Two biased qubits with antisymmetric exchange, and one mode with bond coupling

With Pauli matrices X, Y, Z and an untruncated oscillator a, in units of a's quantum,
H = 0.5(X₁ + Z₁ + X₂ + Z₂) + 0.25(X₁Z₂ − Z₁X₂) + a†a + 0.25(X₁Z₂ − Z₁X₂)(a + a†).
Bound the ground energy E from below, by sums of squares and by constraints on the ground state's moments.

Bounds are rounded outwards (lower ones down, upper ones up). Gaps and percentages come from the printed numbers.

H is real. A Ritz state with up to 6 quanta gives E ≤ −1.58021500, which is S ≈ 0.0802 below the uncoupled level at −1.500. Dropping the square A†A with A = 0.25(X₁Z₂ − Z₁X₂) + a leaves −0.125 + 0.5(X₁ + Z₁ + X₂ + Z₂) + 0.25(X₁Z₂ − Z₁X₂) + 0.125Y₁Y₂, so E ≥ −1.6451, a gap of 0.81 S.

Any other squares A†A may be dropped too, if what remains acts on the qubits alone. Letting A combine a, a† and qubit operators of the same symmetry gives −1.58082, closing 99% of that gap. Further terms in A, the best pair first, with the runners-up in brackets:
Y₁Y₂a and Y₁Y₂a†: −1.580251, 99.9% closed (in their place, the pair with X₁Z₂a would reach about −1.580321 and that with X₁a −1.580433).

Allowing every A that is linear in the oscillator is the same as minimizing ⟨H⟩ over moments of degree 2 with all ⟨A†A⟩ ≥ 0, and gives −1.58021535. An eigenstate also has ⟨[H, O]⟩ = 0.
A ground state has ⟨O†[H, O]⟩ ≥ 0 as well, since O cannot lower its energy. One case limits the fourth moment:
O = a²: ⟨0.5(X₁Z₂a†²a − Z₁X₂a†²a) + 2a†²a²⟩ ≤ 0.

In the table O runs over the products whose commutator fits the degree, and ⟨Oᵢ†[H, Oⱼ]⟩ is a positive matrix. A row keeps the bound from a subset of its constraints if that came out higher.
constraints | moments | lower bound | gap/S | time
degree 2: squares | 51 | −1.58021535 | 4.4e-6 | 9 ms
and [H, O] | 51 | −1.58021511 | 1.4e-6 | 10 ms
and O†[H, O] | 51 | −1.58021511* | 1.4e-6 | 30 ms
degree 4: squares alone | 125 | −1.58021535 | 4.4e-6 | 20 ms
and O†[H, O] for O = a² | 125 | −1.58021506 | 7.5e-7 | 30 ms
and [H, O] | 125 | −1.58021503 | 3.7e-7 | 30 ms
and O†[H, O] | 125 | −1.58021501 | 1.2e-7 | 90 ms
*Proved, but the solver was too inaccurate to tell whether these constraints give more.
Squares of degree 4 alone gain nothing, as their quartic terms cannot cancel. The solver's residuals are bounded with the ground state's ‖aᵏψ‖ ≤ 0.5ᵏ, which follows from taking those powers for O. Maximizing ⟨H⟩ under the last row's constraints gives E ≤ −1.5802150 with no trial state.

With ⟨H⟩ held below the Ritz bound, the sixth row encloses these moments of the equal mixture of ground states:
moment | first row's optimum (uncertified) | proved
⟨X₁⟩ | −0.377 | [−0.3775, −0.3774]
⟨Z₁⟩ | −0.880 | [−0.8796, −0.8795]
⟨X₂⟩ | −0.880 | [−0.8796, −0.8795]
⟨Z₂⟩ | −0.377 | [−0.3775, −0.3774]
⟨X₁Z₂⟩ | −0.023 | [−0.0235, −0.0234]
⟨Z₁X₂⟩ | 0.811 | [0.8108, 0.8109]
⟨X₁Z₂a⟩ | −0.130 | [−0.1298, −0.1297]
⟨Z₁X₂a⟩ | 0.226 | [0.2264, 0.2265]
⟨a²⟩ | 0.089 | [0.0890, 0.0891]